An electron in an island with two mirror planes and 5 facets

In nm, the crystal is cut out by z ≥ 0, y ≤ 3 and x + z ≤ 3, with their images under sign changes of x and y. Bound the lowest eigenvalue λ of the continuum −∇² with hard walls, and the confinement energy 38.1λ/m meV for an effective mass of m = 0.04 electron masses.

Bounds are rounded outwards (lower ones down, upper ones up). Gaps, percentages and energies in meV come from the printed bounds.

facet | copies | corners | area | distance from (0, 0, 1) | copies×area/distance
z = 0 | 1 | (−3, −3, 0), (3, −3, 0), (3, 3, 0), (−3, 3, 0) | 36 | 1 | 36
y = 3 | 2 | (−3, 3, 0), (0, 3, 3), (3, 3, 0) | 9 | 3 | 6
x + z = 3 | 2 | (3, −3, 0), (3, 3, 0), (0, 3, 3), (0, −3, 3) | 18√2 | √2 | 36

The volume is 12 + 18 + 24 = 54, and a ball of that volume has a lower level (Faber–Krahn), so λ ≥ 1.795. A trial state that is constant on scaled copies of the surface gives λ ≤ π²Σ(area/distance)/(3×volume) ≈ π²×78.000/(3×54.000), at most 4.753.

The section at height z has the area S = 36 − 12z for 0 ≤ z ≤ 3. By Faber–Krahn in the plane it costs at least V = (2.4048255…)²π/S, so the lowest level of −f″ + Vf is a lower bound. With each slab's least V, integrate −f″ + Vf = 2.14f downwards from f(3) = 0:

down to z | largest S | V ≥ | −f′/f
2.8 | 2.400 | 7.57 | 5.36
2.6 | 4.800 | 3.78 | 2.77
2.4 | 7.200 | 2.52 | 1.84
2.2 | 9.600 | 1.89 | 1.30
2 | 12.00 | 1.51 | 0.932
1.8 | 14.40 | 1.26 | 0.634
1.6 | 16.80 | 1.08 | 0.372
1.4 | 19.20 | 0.946 | 0.120
1.2 | 21.60 | 0.841 | −0.141
1 | 24.00 | 0.757 | −0.435
0.8 | 26.40 | 0.688 | −0.803
0.6 | 28.80 | 0.630 | −1.33
0.4 | 31.20 | 0.582 | −2.26
0.2 | 33.60 | 0.540 | −4.81
0 | 36.00 | 0.504 | −318

With no node, λ ≥ 2.14. Among states even under x → −x and y → −y, Liu's Crouzeix–Raviart bound (11682 faces) puts the first two levels above 2.69 and 4.3. Given the second, Lehmann–Goerisch turns each Ritz upper bound into a lower one, here with polynomials on 51 tetrahedra:

degree | functions | lower | upper | gap/upper | time
2 | 57 | 2.75 | 3.14 | 12% | 20 ms
3 | 204 | 3.0105 | 3.0181 | 0.25% | 40 ms
4 | 498 | 3.01531 | 3.01590 | 0.020% | 90 ms
6 | 1731 | 3.0157122 | 3.0157126 | 1.3×10⁻⁵% | 0.6 s

With 3.0157122 ≤ λ ≤ 3.0157126, the energy is 2872.46 to 2872.47 meV, of which Faber–Krahn proves 60% and the slices 71%. The lowest level that is odd under x → −x lies in [5.709, 5.760], by the same method, so it is 2565 to 2614 meV higher. The lowest level that is odd under y → −y lies in [3.8368, 3.8389], by the same method, so it is 782.0 to 784.1 meV higher.